Five strictly correlated electrons in a super-Gaussian dot with a dome-shaped core

In the continuous plane, five electrons have a density ρ that is the sum of a part ∝ (1 − r²/4)³ for r < 2, holding 1, and a part ∝ exp(−r³/125), holding 4. Pairs at distance d repel with w = 1/√(d² + 0.25). V is the least mean repulsion of any plan, a joint distribution of the 5 positions with density ρ.

Bounds on V are rounded outwards (lower ones down, upper ones up), and percentages come from the printed numbers unless stated otherwise.

A first bound uses only ∫r²ρ ≈ 1·0.8 + 4·16.5 = 66.8. As Σ_{i<j} d² = 5Σ|r_i|² − |Σr_i|², the mean d² of the 10 pairs is at most (1/2)·66.8 = 33.4, and since w is falling and convex in d², V is at least 10 times w at that d²: V ≥ 1.72.

Upper bounds. The mean number N(r) within r is 1, 2, … at r = 1.12, 2.43, 3.61, 4.85. Cut ρ into 2000 thin annuli of equal weight, deal them into 400 equally likely configurations, optimize each one's angles and rotate it at random. Placing electrons at N(r) = t, 1 + t, 2 + t, … for 0 < t < 1 gives V ≤ 2.2496, the zigzag t, 2 − t, 2 + t, 4 − t, 4 + t gives 2.2047, and annealing the deal gives 2.2039 (3 s).

Lower bounds. Suppose w ≥ g = u(r) + u(r′) + Σ_{l≤L} K_l(r, r′) cos lθ at all radii and mutual angles θ, where each kernel K_l is positive semidefinite. Summed over all pairs and self-pairs, its term is a sum of squared multipole moments, which average at least those of ρ (zero for l > 0). So V ≥ 4∫ρu + ½∬ρρK₀ − ½Σ∫ρK_l(r, r). A semidefinite program finds g in 18 radial splines, and interval arithmetic checks it everywhere, lowering it slightly where needed. Gaps to the best plan are relative to its repulsion:
L | unknowns | V ≥ | gap | time | g at r = r′ = 3
0 | 171 | 1.8945 | 14% | 4 s | 0.166
1 | 342 | 2.1697 | 1.6% | 6 s | 0.228 + 0.074 cos θ
2 | 513 | 2.1985 | 0.25% | 7 s | 0.252 + 0.105 cos θ + 0.019 cos 2θ
3 | 684 | 2.1988 | 0.23% | 8 s | 0.253 + 0.105 cos θ + 0.019 cos 2θ
4 | 855 | 2.1990 | 0.22% | 9 s | 0.253 + 0.106 cos θ + 0.019 cos 2θ
Terms of g under 0.0005 in size are left out.

So 2.1990 ≤ V ≤ 2.2039. What follows is uncertified. In the best plan, multipole fluctuations account for 3% of the unrounded gap (l = 0), 22% (l = 1), 16% (l = 2), 3% (l = 3) and 3% (l = 4). The rest is any other l, w − g on the plan's pairs, and discretization.

The bound's derivative approximates the Kantorovich potential v = δV/δρ; a trap −v would balance the repulsion. The last three columns are averages over the best plan, for an electron at r and for the count within r:
r | N(r) | ρ | v − v(6.6) | outward force | distance to nearest neighbour | count's variance
0.42 | 0.20 | 0.33 | 0.970 | 0.13 | 2.5 | 0.16
0.79 | 0.60 | 0.25 | 0.915 | 0.18 | 2.3 | 0.24
1.2 | 1.09 | 0.14 | 0.831 | 0.22 | 2.2 | 0.08
1.8 | 1.56 | 0.056 | 0.692 | 0.24 | 2.4 | 0.25
2.5 | 2.05 | 0.050 | 0.536 | 0.21 | 2.8 | 0.18
3 | 2.47 | 0.045 | 0.437 | 0.19 | 3.2 | 0.31
3.6 | 2.99 | 0.039 | 0.334 | 0.16 | 3.6 | 0.18
4.1 | 3.42 | 0.033 | 0.259 | 0.14 | 4.0 | 0.25
4.7 | 3.89 | 0.025 | 0.182 | 0.12 | 4.5 | 0.27
5.5 | 4.39 | 0.015 | 0.0954 | 0.097 | 4.9 | 0.26
6.6 | 4.80 | 0.0057 | 0 | 0.075 | 5.6 | 0.16

How closely the rounded series for g follow w at r = r′ = 3:
θ | w | L = 1 | L = 2 | L = 4
15° | 1.076 | 0.299 | 0.370 | 0.372
30° | 0.613 | 0.292 | 0.352 | 0.354
45° | 0.426 | 0.280 | 0.326 | 0.328
60° | 0.329 | 0.265 | 0.295 | 0.297
75° | 0.271 | 0.247 | 0.263 | 0.264
90° | 0.234 | 0.228 | 0.233 | 0.234
105° | 0.209 | 0.209 | 0.208 | 0.209
120° | 0.192 | 0.191 | 0.190 | 0.191
150° | 0.172 | 0.164 | 0.171 | 0.171
180° | 0.166 | 0.154 | 0.166 | 0.166

Each program's dual is a relaxed pair distribution. In any plan 5 + 2⟨Σ_{i<j} cos lθ⟩ is a mean square, but these distributions need to keep it nonnegative only for l ≤ L:
l | L = 1 | L = 2 | L = 4 | plan
1 | 0.5 | 0.3 | 0.4 | 0.8
2 | −8 | 1.5 | 1.6 | 0.9
3 | 14 | 0.2 | 2.7 | 2.7
4 | 10 | 14 | 16 | 16
5 | −1.1 | −5 | −1.7 | 1.3
6 | 5 | 5 | 5 | 3

Some of the plan's configurations, as radii and angles from the outermost, with their repulsion before rounding:
5.2 at 0°, 3.8 at 91°, 2.9 at 185°, 2.4 at 280°, 0.30 at 58°: repulsion 2.26
5.0 at 0°, 4.5 at 96°, 2.8 at 271°, 2.0 at 177°, 0.53 at 24°: repulsion 2.25
5.6 at 0°, 4.3 at 99°, 3.2 at 268°, 1.6 at 177°, 0.71 at 13°: repulsion 2.21
6.1 at 0°, 3.9 at 99°, 3.6 at 263°, 1.4 at 179°, 0.87 at 3°: repulsion 2.18
6.8 at 0°, 4.1 at 105°, 3.2 at 264°, 1.2 at 178°, 1.0 at 9°: repulsion 2.15